Two unequal rooms joined by two doors

The hard box 0 < x < 8, 0 < y < 8 has a thin hard wall at x = 6, open for 1 < y < 3 and 4 < y < 6. Bound the lowest levels of the continuum −∇².

Bounds, including those on the lowest level's shift, are rounded outwards (lower ones down, upper ones up). Gaps, percentages and the shift come from the printed numbers.

Without the wall, the first levels are π²/32 = 0.3084 and 5π²/64 = 0.7711. With the doors shut, the first is 25π²/576 = 0.42837. At energy E, the mode sin qy with q = mπ/8 has κ = √(q² − E), and with unit value at the wall and zero at both ends, its slope drops there by D = κ(coth 6κ + coth 2κ).

Weinstein's method lowers the levels by relaxing ψ = 0 on the wall to the single condition ∫gψ dy = 0. Take g = 1 on (0, 0.75), 6 on (0.75, 1), 11 on (3, 3.25), 5 on (3.25, 3.75), 12 on (3.75, 4), 10 on (6, 6.25) and 2 on (6.25, 8), so that G = ∫g sin qy dy = [1 + 5 cos(3q/4) − 6 cos(q) + 11 cos(3q) − 6 cos(13q/4) + 7 cos(15q/4) − 12 cos(4q) + 10 cos(6q) − 8 cos(25q/4) − 2 cos(8q)]/q. At E = 0.399:

m | κ | D | G | G²/D ≤
1 | 0.49476i | −2.5057 | 11.4805 | −52.60
2 | 0.4667 | 1.108 | −0.383 | 0.14
3 | 0.9944 | 2.027 | −0.323 | 0.06
4 | 1.43819 | 2.8855 | −6.0635 | 12.75
5 | 1.859 | 3.720 | 6.465 | 11.24
6 | 2.2699 | 4.540 | 8.276 | 15.09
7 | 2.6753 | 5.351 | −1.258 | 0.30
8 | 3.0774 | 6.155 | −2.546 | 1.06
9 | 3.4774 | 6.955 | 0.961 | 0.14
10 | 3.876 | 7.752 | 0.431 | 0.03

The later terms add at most 10.41, for a total of at most −1.38. A negative total means that the constraint removes the one level below E, so λ₁ ≥ 0.399. From above, let ψ solve −∇²ψ = Eψ in each room. Across the doors it is piecewise linear, with 0 at the ends and 4 at 1.5, 5 at 2, 5 at 2.5, 6 at 4.5, 6 at 5 and 5 at 5.5. Its transform is F = [−8 sin(q) + 6 sin(3q/2) + 2 sin(2q) + 10 sin(5q/2) − 10 sin(3q) − 12 sin(4q) + 12 sin(9q/2) + 2 sin(5q) + 8 sin(11q/2) − 10 sin(6q)]/q². At E = 0.406:

m | κ | D | F | F²D ≤
1 | 0.501784i | −3.492 | 12.709 | −564.0
2 | 0.4592 | 1.096 | 1.065 | 1.3
3 | 0.9909 | 2.020 | 1.032 | 2.2
4 | 1.436 | 2.881 | 6.206 | 111.0
5 | 1.8572 | 3.717 | −5.3146 | 105.0
6 | 2.268 | 4.537 | −7.257 | 239.0
7 | 2.674 | 5.348 | 1.307 | 9.2
8 | 3.0763 | 6.153 | 0.811 | 4.1
9 | 3.4764 | 6.953 | −0.363 | 1.0
10 | 3.875 | 7.750 | 0.778 | 4.7

The later terms add at most 68.0, for a total of at most −18.5. This has the sign of ∫|∇ψ|² − Eψ², so λ₁ ≤ 0.406. With several functions of each kind the sums become matrices, whose negative eigenvalues count the levels. The first row below starts afresh, with a constant g on each piece of wall and a single hat function in each door, and later rows subdivide these, most finely near the wall's tips.

functions g, ψ | λ₁ | λ₂ | λ₃ | λ₄ | λ₁'s gap/shift | time
3, 2 | 0.394 to 0.410 | 0.840 to 0.869 | 1.063 to 1.153 | 1.40 to 1.57 | 60% | 70 ms
11, 10 | 0.4001 to 0.4035 | 0.8562 to 0.8605 | 1.099 to 1.119 | 1.496 to 1.523 | 13% | 0.1 s
21, 18 | 0.40132 to 0.40220 | 0.8578 to 0.8590 | 1.106 to 1.112 | 1.506 to 1.514 | 3.3% | 0.2 s
45, 38 | 0.401706 to 0.401782 | 0.8583 to 0.8585 | 1.108 to 1.109 | 1.509 to 1.511 | 0.29% | 0.4 s

The shift of λ₁ from the shut room is 0.02658 to 0.02667, and the table divides by the first. That is 22% of what removing the wall would give, with 50% of it open.